Completing the square for H₆⁵⁺ as a 3-pointed star

Nuclei 1–3 (charge 1) are at height z = 0, 0.72 from the z axis, at azimuths 0°, 120° and 240°; nuclei 4–6 (charge 1) are at height z = 0, 1.44 from the z axis, at azimuths 60°, 180° and 300°. They are held fixed. An electron in ℝ³, at distances r₁, …, r₆ from them, has H = −½Δ − 1/r₁ − … − 1/r₆ in atomic units. We bound its ground energy E from below by an inequality that holds point by point.

Bounds are rounded outwards (lower ones down, upper ones up). Gaps, and the percentages of them closed, come from the printed numbers.

For any real vector field F, ‖∇ψ + Fψ‖² ≥ 0 shows that E is at least the infimum of W = V + ½div F − ½|F|², V being H's potential. With unit vectors uᵢ pointing away from the nuclei, div uᵢ = 2/rᵢ. So F = u₁ + u₂ + u₃ + u₄ + u₅ + u₆ cancels V exactly, but reaches |F| = 6 far away and proves only E ≥ −18.

The point group D₃h makes the sites within {1–3} and {4–6} equivalent. The distances are
site | to 1 | to 2 | to 3 | to 4 | to 5 | to 6
1 | 0 | 1.25 | 1.25 | 1.25 | 2.16 | 1.25
4 | 1.25 | 1.25 | 2.16 | 0 | 2.49 | 2.49

Keep those cusps but let F = Σ fᵢuᵢ weaken with tᵢ = rᵢ/(rᵢ + 1.5). Then V + ½div F = Σ [(fᵢ − Zᵢ)/rᵢ + ½uᵢ·∇fᵢ], Zᵢ being the charges. Tuning the coefficients, and then searching among round ones nearby, gives
f₁ = 1 − 2.5t₁ − 0.5t₁² + 2.5t₁(t₂+t₃) + 1.5t₁(t₄+t₆) + 1.5t₁t₅,
f₄ = 1 − 2t₄ − 5t₄² + 0.5t₄(t₁+t₂) − 1.5t₄t₃,
and the others by symmetry. Far away every t is 1, so Σ fᵢ = 3×7.5 + 3×(−6.5) = 3 and W = −4.5. At some nearer points, in floating point, with W from the two rounded columns before it:
point | all tᵢ | all fᵢ | V + ½div F | ½F² | W
centroid | 0.32 0.32 0.32 0.49 0.49 0.49 | 1.38 1.38 1.38 −1.26 −1.26 −1.26 | −4.436 | 0.000 | −4.436
midway 1–2 | 0.29 0.29 0.42 0.42 0.52 0.52 | 1.39 1.39 1.40 −0.85 −1.46 −1.46 | −4.318 | 0.057 | −4.375
midway 1–4 | 0.29 0.42 0.52 0.29 0.60 0.55 | 1.55 1.63 1.62 −0.14 −1.98 −1.77 | −3.722 | 0.496 | −4.218
midway 1–5 | 0.42 0.29 0.29 0.52 0.42 0.52 | 1.40 1.39 1.39 −1.46 −0.85 −1.46 | −4.318 | 0.057 | −4.375
1.5 beyond 1, seen from the centroid | 0.50 0.64 0.64 0.57 0.71 0.57 | 2.60 2.78 2.78 −1.95 −3.01 −1.95 | −1.750 | 1.999 | −3.749
At a nucleus W stays finite, but can depend on the direction of approach: −4.25 ± 0.23 at 1 and −4.14 ± 0.24 at 4. The lowest value that a search finds is −4.584, at the distances 0.90, 0.89, 0.89, 1.5, 1.5, 1.5 from the nuclei. Points prove nothing between them, so interval arithmetic covers space, up to symmetry, with about 200000 boxes, and proves W ≥ −4.59 in all of them and beyond. Hence E ≥ −4.59.

W is concave in the coefficients, so tuning them is a convex problem. The proved floors below come from unrounded coefficients, tuned with a penalty on their size and a margin far away to spare boxes; the last column is the optimum without those, on sample points and uncertified. If ten million boxes give no proof, the penalty is raised, and the table counts only the last try. Gaps are measured from the top of −4.35016 ≤ E ≤ −4.34917, which 19 Sturmian shells give in 5.0 s.
terms in fᵢ | coefficients | E ≥ | gap/(−E) | boxes | time | optimum
tᵢ | 2 | −6.09 | 40% | 1000 | 0.3 s | −6.07
up to tᵢ² | 4 | −5.2 | 20% | 40000 | 0.3 s | −5.19
up to tᵢ⁴ | 8 | −4.99 | 15% | 30000 | 0.7 s | −4.76
up to tᵢ², tᵢtⱼ | 10 | −4.425 | 1.7% | 1000000 | 12 s | −4.419
up to tᵢ³, tᵢtⱼ | 12 | −4.394 | 1.0% | 1000000 | 12 s | −4.393
up to tᵢ⁴, tᵢtⱼ, tᵢ²tⱼ, tᵢtⱼ² | 26 | −4.371 | 0.50% | 9000000 | 70 s | −4.357

From the optimum −5.19, two more powers of tᵢ close 51% of the gap, and the products tᵢtⱼ instead close 92%. Leaving out one product and its symmetric partners lowers the optimum −4.419 to −4.469 for t₁t₄ (1.25 apart), −4.444 for t₁t₂ (1.25 apart) and −4.434 for t₄t₅ (2.49 apart), but widens the fourth row's optimal gap by under a fifth for t₁t₅ (2.16 apart).